A two-dimensional donor near a hard hyperbolic tip

Let r₁ and r₂ be the distances from z = −0.5 and z = 0.5 on the axis. An electron is kept to r₁ − r₂ > −0.5, with ψ = 0 on the boundary and H = −½∇² − 1/r₂, in effective atomic units. Enclose E, the lowest level that is even in y, in the continuum (y, z) plane.

Bounds are rounded outwards (lower ones down, upper ones up), as are the least and greatest ratios before they are added. Gaps come from the printed numbers.

Removing the wall gives E ≥ −2.

With ξ, η = (r₁ ± r₂) and ψ = f(ξ)g(η), 2r₁r₂(H − ε)ψ/ψ = α(ξ) + β(η), where
  αf = (1 − ξ²)f″ − ξf′ − (½εξ² + ξ)f,
  βg = (η² − 1)g″ + ηg′ + (½εη² − η)g.
For positive f and g that vanish at the wall, min α + min β ≥ 0 proves E ≥ ε, and max α + max β ≤ 0 proves E ≤ ε, since (H − ε)ψ/ψ then has one sign (Barta). Write ε = −p²/0.5. Put t = (ξ − 1)/(ξ + 1) in f and η = 1 − 1.5t in g, with derivatives in t from now on. The form f = e^(−pξ)(ξ + 1)^σ u(t), with σ = 0.5/p − 0.5, keeps α bounded. When a quotient's numerator and denominator are expanded in t^j(1 − t)^(n − j), it is a weighted mean of the ratios of their coefficients.

At p = 1.1:
  242αu = −(242t − 484t² + 242t³)u″ − (121 − 1570.8t + 385t²)u′ + (322.52 − 6t)u,
  u = 1,
  α = (322.52 − 6t)/242,
  with ratios 322.52/242 ≈ 1.333, 316.52/242 ≈ 1.308.
  βg = −((4/3)t − t²)g″ − (2/3 − t)g′ − (2.21 − 5.13t + 2.7225t²)g, and a finite β needs g″(1) = g′(1),
  g = (1 − t)(2 − t + t²) = 2 − 3t + 2t² − t³,
  β = (−2.42 + 3.47t − 3.785t² + 7.8525t³ − 2.7225t⁴)/(2 − t + t²),
  with ratios −2.42/2 ≈ −1.210, −6.21/7 ≈ −0.887, −7.895/10 ≈ −0.790, 1.0125/7 ≈ 0.145, 2.395/2 ≈ 1.198.
Since 1.30 − 1.21 > 0, E ≥ −2.42.

At p = 0.8:
  αu = −(t − 2t² + t³)u″ − (0.5 − 4.95t + 1.25t²)u′ + (0.3775 + (3/64)t)u,
  u = 1,
  α = 0.3775 + (3/64)t,
  with ratios 0.3775/1 ≈ 0.378, 0.424375/1 ≈ 0.424.
  3βg = −(4t − 3t²)g″ − (2 − 3t)g′ − (4.92 − 10.26t + 4.32t²)g,
  g = (1 − t)(5 − 3t + t² + 3t³ − 4t⁴ + 2t⁵) = 5 − 8t + 4t² + 2t³ − 7t⁴ + 6t⁵ − 2t⁶,
  β = (−8.6 + 10.06t − 125.3t² + 386.46t³ − 451.86t⁴ + 152.16t⁵ + 37.8t⁶ − 8.64t⁷)/[3(5 − 3t + t² + 3t³ − 4t⁴ + 2t⁵)],
  with ratios −8.6/15 ≈ −0.573, −50.14/96 ≈ −0.522, −245.54/264 ≈ −0.930, −390.14/414 ≈ −0.942, −258.82/399 ≈ −0.649, −167.36/234 ≈ −0.715, −93.96/78 ≈ −1.205, −7.92/12 ≈ −0.660.
Since 0.43 − 0.52 < 0, E ≤ −1.28.

Polynomials fitted to flatten α and β do better, and are checked exactly. Numerical solutions guide the fits and each ε. The ranges are taken at ε ≈ E, and gaps are relative to the free level's binding 2. Degree 2 was dropped as too coarse.
degree | range of α | range of β | lower | upper | relative gap | seconds
3 | 2.3e-5 | 1.8 | −3.8 | −0.2 | 1.8 | 0.1
4 | 3.9e-6 | 0.86 | −2.7 | −0.8 | 0.95 | 0.1
6 | 1.4e-7 | 0.12 | −1.88 | −1.62 | 0.13 | 0.2
8 | 7.1e-9 | 0.015 | −1.771 | −1.738 | 0.017 | 0.1
11 | 1.1e-10 | 6.7e-4 | −1.7558 | −1.7543 | 7.5e-4 | 0.2
15 | 7.2e-13 | 9.6e-6 | −1.755111 | −1.755090 | 1.1e-5 | 0.3
20 | 2.7e-15 | 4.6e-8 | −1.755100562 | −1.755100465 | 4.9e-8 | 0.4
α and β approach the separation constants 0.7989 and −0.7989 (uncertified).

Scaling the wall and both foci together:
nucleus's z | lower | upper
0.35 | −1.4257 | −1.4255
0.45 | −1.6743 | −1.6742
0.5 | −1.7552 | −1.7550
0.7 | −1.9211 | −1.9210